Testing a 2-RDM bound against second-order perturbation theory: 6 electrons in 6 orbitals of the cyanate ion with its N–C bond stretched to 2.60 Å

The cyanate ion (CNO⁻, SMILES N#C[O-]), with its N–C bond stretched from 1.17 to 2.60 Å. It lies along z. Bond lengths in Å: C–O 1.21. We keep 6 electrons in 6 localized RHF/cc-pVDZ orbitals, and freeze the other 16. Filled in the mean field: 1 = sp(C), 2 = πx(C–O), 3 = πy(C–O). Empty: 4 = πx*(C–O), 5 = πy*(C–O), 6 = pz(N).

H = Σ h_pq E_pq + ½ Σ (pq|rs)(E_pq E_rs − δ_qr E_ps), where E_pq = a_p†a_q + b_p†b_q, and a and b annihilate up and down electrons. Our bounds are for this finite model, defined by these rounded integrals, with h_pq = h_qp, (pq|rs) = (qp|rs) = (rs|pq) and all others zero. All energies are in millihartree.
h11 = −2456, h22 = −2920, h33 = −2920, h44 = −2368, h55 = −2368, h66 = −584, h16 = 115, h24 = 147, h35 = 147
(11|11) = 646, (11|22) = 357, (11|33) = 357, (11|44) = 521, (11|55) = 521, (11|66) = 249, (22|22) = 645, (22|33) = 588, (22|44) = 489, (22|55) = 459, (22|66) = 154, (33|33) = 645, (33|44) = 459, (33|55) = 489, (33|66) = 154, (44|44) = 555, (44|55) = 508, (44|66) = 208, (55|55) = 555, (55|66) = 208, (66|66) = 734
(12|12) = 16, (13|13) = 16, (14|14) = 83, (15|15) = 83, (16|16) = 7, (23|23) = 28, (24|24) = 123, (25|25) = 12, (34|34) = 12, (35|35) = 123, (45|45) = 24, (46|46) = 2, (56|56) = 2
(11|16) = −40, (11|24) = 99, (11|35) = 99, (22|16) = −20, (22|24) = −118, (22|35) = −100, (33|16) = −20, (33|24) = −100, (33|35) = −118, (44|16) = −32, (44|24) = 34, (44|35) = 24, (55|16) = −32, (55|24) = 24, (55|35) = 34, (66|16) = 32, (66|24) = 26, (66|35) = 26
(12|14) = 35, (12|26) = −1, (12|46) = −3, (13|15) = 35, (13|36) = −1, (13|56) = −3, (14|26) = −3, (14|46) = −8, (15|36) = −3, (15|56) = −8, (16|24) = −8, (16|35) = −8, (23|25) = −9, (23|34) = −9, (23|45) = 15, (24|35) = 100, (25|34) = 12, (25|45) = 5, (34|45) = 5

To see why a bound on the energy E of the lowest singlet is loose, we weaken the correlation. Let F = Σ ε_p n_p, where ε is the diagonal of the Fock matrix, and replace H by F + λ(H − F). Does the bound get the energy right to second order in λ, and which conditions make it do so? The variational 2-RDM (two-electron reduced density matrix) lower bound, or bootstrap, is a semidefinite program. Its unknowns are the one- and two-body moments (expectation values), and it minimizes ⟨H⟩ under conditions that the true state meets. The moments that it finds, the minimizer, need not be those of any state. They can be taken real, and averaged over spin rotations and the changes of orbitals' signs that leave H unchanged. We start with the sum rules ⟨N⟩ = 6, ⟨E_pq N⟩ = 6⟨E_pq⟩ and ⟨S²⟩ = 0, and with ⟨O†O⟩ ≥ 0 for every O that removes two electrons (the P condition), adds two (Q) or moves one (G). At each step we try further conditions, shortlist them by their results, and from that list keep the cheapest that gains at least two thirds as much as the best, as λ → 0 when we aim at weak coupling and otherwise at λ = 1. But if we aim at weak coupling and some get the second order right, we keep the cheapest of those.

For orbital 1, say, n1 = E11, m1 = 2 − n1, S1 is its spin, and z1 and s1 project on zero and single occupation. A configuration lists the number of electrons in each orbital. The upper bound comes from a trial state, here the lowest singlet eigenvector, at −9637.851. Its main configurations, with their weights rounded down, are 222000 93.5%, 211110 2.0%, 202200 1.0%, 220020 1.0%, 022200 0.81%, 022020 0.81%. Numbers are computed in floating point unless they are called proved. Proved bounds are rounded outwards. Unproved energies and gains can be off by 1 in their last digit, as we round them so that they add up. Working uses the printed numbers, an expectation value given without working uses the unrounded moments, and a 0 may be a small number rounded.

The ε_p = h_pp + Σ_i [2(pp|ii) − (pi|pi)], summed over filled i, are −414, −429, −429, 352, 352 and 523. The mean-field determinant has ⟨H⟩ = −9568.
Second-order perturbation theory lowers the energy by λ² times the sum over excitations of a squared matrix element divided by the rise in F. That is 4(100² − 100·12 + 12²)/1562 ≈ 22.90 for 23→45, 123²/1562 ≈ 9.69 for 22→44, 123²/1562 ≈ 9.69 for 33→55, 83²/1532 ≈ 4.50 for 11→44, 83²/1532 ≈ 4.50 for 11→55, 4(3² − (−3)·(−8) + 8²)/1718 ≈ 0.11 for 12→46, 4(3² − (−3)·(−8) + 8²)/1718 ≈ 0.11 for 13→56, 12²/1562 ≈ 0.09 for 22→55 and 0.14 for the rest, which add up to 51.73.

At λ = 1, ½ and ¼, the lowest singlet's energy less the determinant's, divided by λ², is −69.851, −57.918 and −54.226. The gaps that P, Q and G leave, divided by λ², are 3.361, 0.832 and 0.336. Their limit as λ → 0 comes from another semidefinite program, for the first- and second-order changes in the moments, and is 0.124. It isn't zero, so P, Q and G get even the second-order energy wrong.

Step 1. We aim at weak coupling, and look at λ = ¼, with the lowest eigenvector there as the trial state. We show a few of the moments, rounded, in units of 10⁻⁶. We mostly pick ones that differ a lot from the trial state's, or that a test below depends on.
moment | meaning | trial state | minimizer
m1 | holes in sp(C) | 933 | 929
m1m2 | holes in sp(C) times holes in πx(C–O) | 6 | 224
m1m3 | holes in sp(C) times holes in πy(C–O) | 6 | 224
S1·S2 | spin correlation of sp(C) and πx(C–O) | −2 | −21
S1·S3 | spin correlation of sp(C) and πy(C–O) | −2 | −21
S1·S4 | spin correlation of sp(C) and πx*(C–O) | 1 | 22
E42² | a pair from πx(C–O) to πx*(C–O) | −41071 | −41539
Against the trial state, the minimizer changes the terms of H that move no electrons by +0.028. Among the others, it saves most on moving a pair from πx(C–O) to πx*(C–O) (−0.014), then a pair from πy(C–O) to πy*(C–O) (−0.014), then two electrons from sp(C) and πx(C–O) to πx*(C–O) and pz(N) (−0.008).
With K = n4 + n5 + n6 electrons excited, ⟨K(K − 1)⟩/⟨K⟩ would be 1 for double excitations alone. It is 1.00 in the trial state and 1.19 in the minimizer, whose excitations come in larger bunches.

To leading order, a double excitation's probability is the square of its amplitude, the moment that moves two electrons from given filled to given empty spin orbitals. So the sum of those squares, divided by half the number of excited electrons, should be at most 1 to that order. It is 0.991 in the trial state and 0.997 in the minimizer.

To find the numbered tests, we scan thousands of simple inequalities at the minimizer, and pick a few that it breaks, favouring short ones with a large estimated gain.

(1) The spin of πx*(C–O) can couple to sp(C) only while that holds one electron, and S1·S4 is −¾ in a singlet and ¼ in a triplet. So S1·S4 ≤ ¼ s1.
⟨¼ s1 − S1·S4⟩ = ¼(4) − 22 = −21, which is impossible. The trial state gives 1.6.

(2) The spin of sp(C) can't pair fully with πx(C–O) and πy(C–O) at once. They have spin j ≤ 1, and its product with a spin ½ is at least −(j + 1)/2. So S1·(S2 + S3) ≥ −s1.
⟨s1 + S1·S2 + S1·S3⟩ = 4 + (−21) + (−21) = −38, which is impossible. The trial state gives 7.

Erdahl's T1 condition is ⟨O†O + OO†⟩ ≥ 0 for any sum O of products of three annihilators. The three-body terms cancel. T2 is like T1, but for products of a creator followed by two annihilators. T2′ extends T2 by letting each of its two squares add its own single annihilators, on any of the same orbitals, to O. Braces limit O to some orbitals. Three sets in braces give the orbitals for each of O's three factors. Doublet or quartet limits O to that spin.
A condition's cost is its number of Lagrange multipliers: one for an equation or inequality, and r(r + 1)/2 for each spin block with r rows, which makes 2034 for P, Q and G.
Several candidates are chosen in advance, with each factor on all the filled or all the empty orbitals. They include two blocks of T2′ that we already expect, together, to get the second order right. To search for good orbitals for another condition, we estimate the gains of many choices at the λ that we look at, solve with up to three of the most promising, and list the best at that λ. Other candidates may just take the orbitals of a numbered test. In all we solve with 20 conditions, and list 13.
condition | cost | gap/λ² at 1 | at ½ | at ¼ | as λ → 0
(1) for every choice of orbitals | 30 | 2.849 | 0.725 | 0.301 | 0.122
(2) for every choice of orbitals | 60 | 2.861 | 0.722 | 0.299 | 0.118
T1 on {1,2,3}{1,2,3}{4,5,6} | 423 | 3.307 | 0.739 | 0.243 | 0.044
T2 on {1,2,3}†{4,5,6}{4,5,6} | 423 | 3.361 | 0.832 | 0.336 | 0.124
T2 on {2,3}†{2,3,4}{2,4,5} | 484 | 2.889 | 0.553 | 0.206 | 0.095
T2′ on {2,3}†{2,3,4}{3,4,5} | 744 | 2.850 | 0.550 | 0.205 | 0.094
doublet T1 on {2,5}{1,2,4}{1,3,4,5,6} | 820 | 2.112 | 0.366 | 0.106 | 0.036
T2′ on {1,2,3}†{4,5,6}{4,5,6} | 825 | 3.361 | 0.795 | 0.262 | 0.001
T2′ on {4,5,6}†{1,2,3}{1,2,3} | 825 | 3.361 | 0.832 | 0.336 | 0.000
T1 on {1,2,3,4,5} | 875 | 1.598 | 0.335 | 0.107 | 0.041
T2′ on {1,2,3}†{4,5,6}{4,5,6} plus T2′ on {4,5,6}†{1,2,3}{1,2,3} | 1650 | 3.361 | 0.795 | 0.262 | 0.000
T2 on {1,2,3}†{1,2,3}{4,5,6} | 1863 | 2.362 | 0.404 | 0.122 | 0.034
doublet T1 | 2485 | 1.478 | 0.274 | 0.067 | 0.006
The cheapest that gets the second order right, to these digits, is T2′ on {4,5,6}†{1,2,3}{1,2,3}. We keep T2′ on {4,5,6}†{1,2,3}{1,2,3}.

Step 2. We aim at full strength, and look at λ = 1. The unit is now 10⁻⁴.
moment | meaning | trial state | minimizer
z1 | sp(C) empty | 177 | 194
m1m2 | holes in sp(C) times holes in πx(C–O) | 19 | 137
m1m3 | holes in sp(C) times holes in πy(C–O) | 19 | 137
S1·S2 | spin correlation of sp(C) and πx(C–O) | −1 | −24
E42² | a pair from πx(C–O) to πx*(C–O) | −1961 | −2205
Against the trial state, the minimizer changes the terms of H that move no electrons by +4.60. Among the others, it saves most on moving a pair from πx(C–O) to πx*(C–O) (−2.99), then a pair from πy(C–O) to πy*(C–O) (−2.99), then a pair from sp(C) to πx*(C–O) (−1.05).
⟨K(K − 1)⟩/⟨K⟩ is 1.39, against 1.08 in the trial state.

(3) W = 3 S1·S2 + 2 S1·S3 vanishes unless sp(C) has an unpaired electron. If only orbital 2 has one too, W ≥ −9/4, and if only 3 has, W ≥ −3/2. If both have, W is 5/4 in the quartet and −5/4 ± ½√7 in the doublets. So, rounding down, W ≥ −(21/8) s1.
⟨(21/8) s1 + 3 S1·S2 + 2 S1·S3⟩ = (21/8)(15) + 3(−24) + 2(−24) ≈ −81, which is impossible. The trial state gives 4.9.

(4) An odd number of electrons in πx(C–O) leaves a net spin. With Y = m2 − 1 and T = 2 S1 + S2, Y + 2Tz is odd, so its square is at least 1, and averaging over rotations gives 3Y² + 4T² ≥ 3.
⟨Y²⟩ = ⟨1 − m2 + 2 z2⟩ = 10000 − 526 + 2(147) = 9768
⟨T²⟩ = ⟨3 s1 + ¾ s2 + 4 S1·S2⟩ = 3(15) + ¾(233) + 4(−24) ≈ 124
⟨3Y² + 4T² − 3⟩ = 3(9768) + 4(124) − 30000 = −200, which is impossible. The trial state gives 27.6.

We can ask that a few orbitals have a positive reduced density matrix, with only the electron numbers and spins that the other orbitals can complete. Its higher moments are new unknowns, shared with any other condition on those orbitals.
We solve with 11 conditions, and list 8.
condition | cost | gap/λ² at 1 | at ½ | at ¼ | as λ → 0
(4) for every choice of orbitals | 30 | 2.915 | 0.739 | 0.299 | 0.000
(3) for every choice of orbitals | 120 | 2.865 | 0.722 | 0.296 | 0.000
quartet T1 | 210 | 3.261 | 0.797 | 0.319 | 0.000
T1 on {1,2,3}{1,2,3}{4,5,6} | 423 | 3.307 | 0.739 | 0.243 | 0.000
T2 on {1,4,5} | 423 | 2.869 | 0.728 | 0.302 | 0.000
T2′ on {1,2,3}†{4,5,6}{4,5,6} | 825 | 3.361 | 0.795 | 0.262 | 0.000
density matrix of {2,3,4,5} | 860 | 0.772 | 0.259 | 0.105 | 0.000
T2 on {1,2,3}†{1,2,3}{4,5,6} | 1863 | 2.362 | 0.404 | 0.122 | 0.000
We keep the density matrix of {2,3,4,5}.

Step 3. We aim at full strength, and look at λ = 1.
moment | meaning | trial state | minimizer
n6 | electrons in pz(N) | 4 | 18
z1 | sp(C) empty | 177 | 183
m1n6 | holes in sp(C) times electrons in pz(N) | 4 | 21
S1·S6 | spin correlation of sp(C) and pz(N) | −2 | −5
E61E42 | electrons from sp(C) to pz(N) and from πx(C–O) to πx*(C–O) | 173 | 411
Against the trial state, the minimizer changes the terms of H that move no electrons by +1.57. Among the others, it saves most on moving two electrons from sp(C) and πx(C–O) to πx*(C–O) and pz(N) (−0.43), then two electrons from sp(C) and πy(C–O) to πy*(C–O) and pz(N) (−0.43), then a pair from sp(C) to πx*(C–O) (−0.40).

(5) The spin of sp(C) can't pair fully with πx(C–O), πy(C–O) and pz(N) at once. They have spin j ≤ 3/2. So S1·(S2 + S3 + S6) ≥ −(5/4) s1.
⟨(5/4) s1 + S1·S2 + S1·S3 + S1·S6⟩ = (5/4)(4) + (−4) + (−4) + (−5) = −8, which is impossible. The trial state gives 1.1.

(6) W = S1·S6 − S1·S4 vanishes unless sp(C) has an unpaired electron. If only orbital 6 has one too, W ≥ −¾, and if only 4 has, W ≥ −¼. If both have, W is 0 in the quartet and ±½√3 in the doublets. So, rounding down, W ≥ −⅞ s1.
⟨⅞ s1 + S1·S6 − S1·S4⟩ = ⅞(4) + (−5) − 5 = −6.5, which is impossible. The trial state gives 1.

We solve with 9 conditions, and list 7.
condition | cost | gap/λ² at 1 | at ½ | at ¼ | as λ → 0
density matrix of {1,4,6} | 105 | 0.694 | 0.235 | 0.089 | 0.000
T2′ on {1,2,3}†{4,5,6}{4,5,6} | 825 | 0.740 | 0.245 | 0.082 | 0.000
density matrix of {1,2,3,6} | 860 | 0.630 | 0.231 | 0.087 | 0.000
density matrices of {1,2,4,6} and {1,4,5,6} | 1720 | 0.416 | 0.182 | 0.054 | 0.000
T2 on {1,2,3}†{1,2,3}{4,5,6} | 1863 | 0.657 | 0.231 | 0.084 | 0.000
doublet T1 | 2485 | 0.520 | 0.201 | 0.060 | 0.000
T2′ on {1,2,4,6} | 2928 | 0.623 | 0.216 | 0.071 | 0.000
We keep the density matrices of {1,2,4,6} and {1,4,5,6}.

Step 4. We aim at full strength, and look at λ = 1.
moment | meaning | trial state | minimizer
n6 | electrons in pz(N) | 4 | 12
m1n6 | holes in sp(C) times electrons in pz(N) | 4 | 14
S1·S6 | spin correlation of sp(C) and pz(N) | −2 | −6
E61E42 | electrons from sp(C) to pz(N) and from πx(C–O) to πx*(C–O) | 173 | 423
E61E53 | electrons from sp(C) to pz(N) and from πy(C–O) to πy*(C–O) | 173 | 380
Against the trial state, the minimizer changes the terms of H that move no electrons by +0.59. Among the others, it saves most on moving two electrons from sp(C) and πx(C–O) to πx*(C–O) and pz(N) (−0.36), then two electrons from sp(C) and πy(C–O) to πy*(C–O) and pz(N) (−0.32), then two electrons from πx(C–O) and πy(C–O) to πx*(C–O) and πy*(C–O) (−0.17).

Three-positivity is ⟨O†O⟩ ≥ 0 for every O with terms of degree one and three, with the three-body moments as new unknowns.
We solve with 9 conditions, and list 5.
condition | cost | gap/λ² at 1 | at ½ | at ¼ | as λ → 0
T2′ on {1,2,3}†{4,5,6}{4,5,6} | 825 | 0.416 | 0.182 | 0.054 | 0.000
three-positivity on {1,3,5} | 1094 | 0.384 | 0.180 | 0.053 | 0.000
T2 on {1,2,3}†{1,2,3}{4,5,6} | 1863 | 0.416 | 0.182 | 0.054 | 0.000
doublet T2 on {1,3,5,6} | 2080 | 0.376 | 0.181 | 0.054 | 0.000
T2′ on {1,3,4,5}†{2,3,5}{1,2,3,5,6} | 5322 | 0.335 | 0.180 | 0.054 | 0.000
We keep T2′ on {1,3,4,5}†{2,3,5}{1,2,3,5,6}.

At λ = 1 the gap is now 0.335, and the error in the second-order energy has gone from 0.124 to 0.000. Leaving out each addition in turn would lose 0.000, 1.386, 0.330 and 0.081 at λ = 1. For comparison, P, Q and G would leave 1.478 with all of T1 at a cost of 2695, or 0.066 with all of T2′ at a cost of 30201.

For the conditions that we kept, the Lagrange multipliers write H as a constant plus terms with nonnegative expectation values (a sum-of-squares certificate, too long to print). Rounding them and the trial state, checking in exact arithmetic and rounding the result outwards proves −9638.187 ≤ E ≤ −9637.850.
Evaluating the certificate in the trial state shows where the remaining gap is, rounded so as to add up: 0.010 in P, 0.010 in Q, 0.083 in G, 0.113 in the density matrix of {2,3,4,5}, 0.051 in the density matrices of {1,2,4,6} and {1,4,5,6} and 0.068 in T2′ on {1,3,4,5}†{2,3,5}{1,2,3,5,6}. The other condition has under 0.001.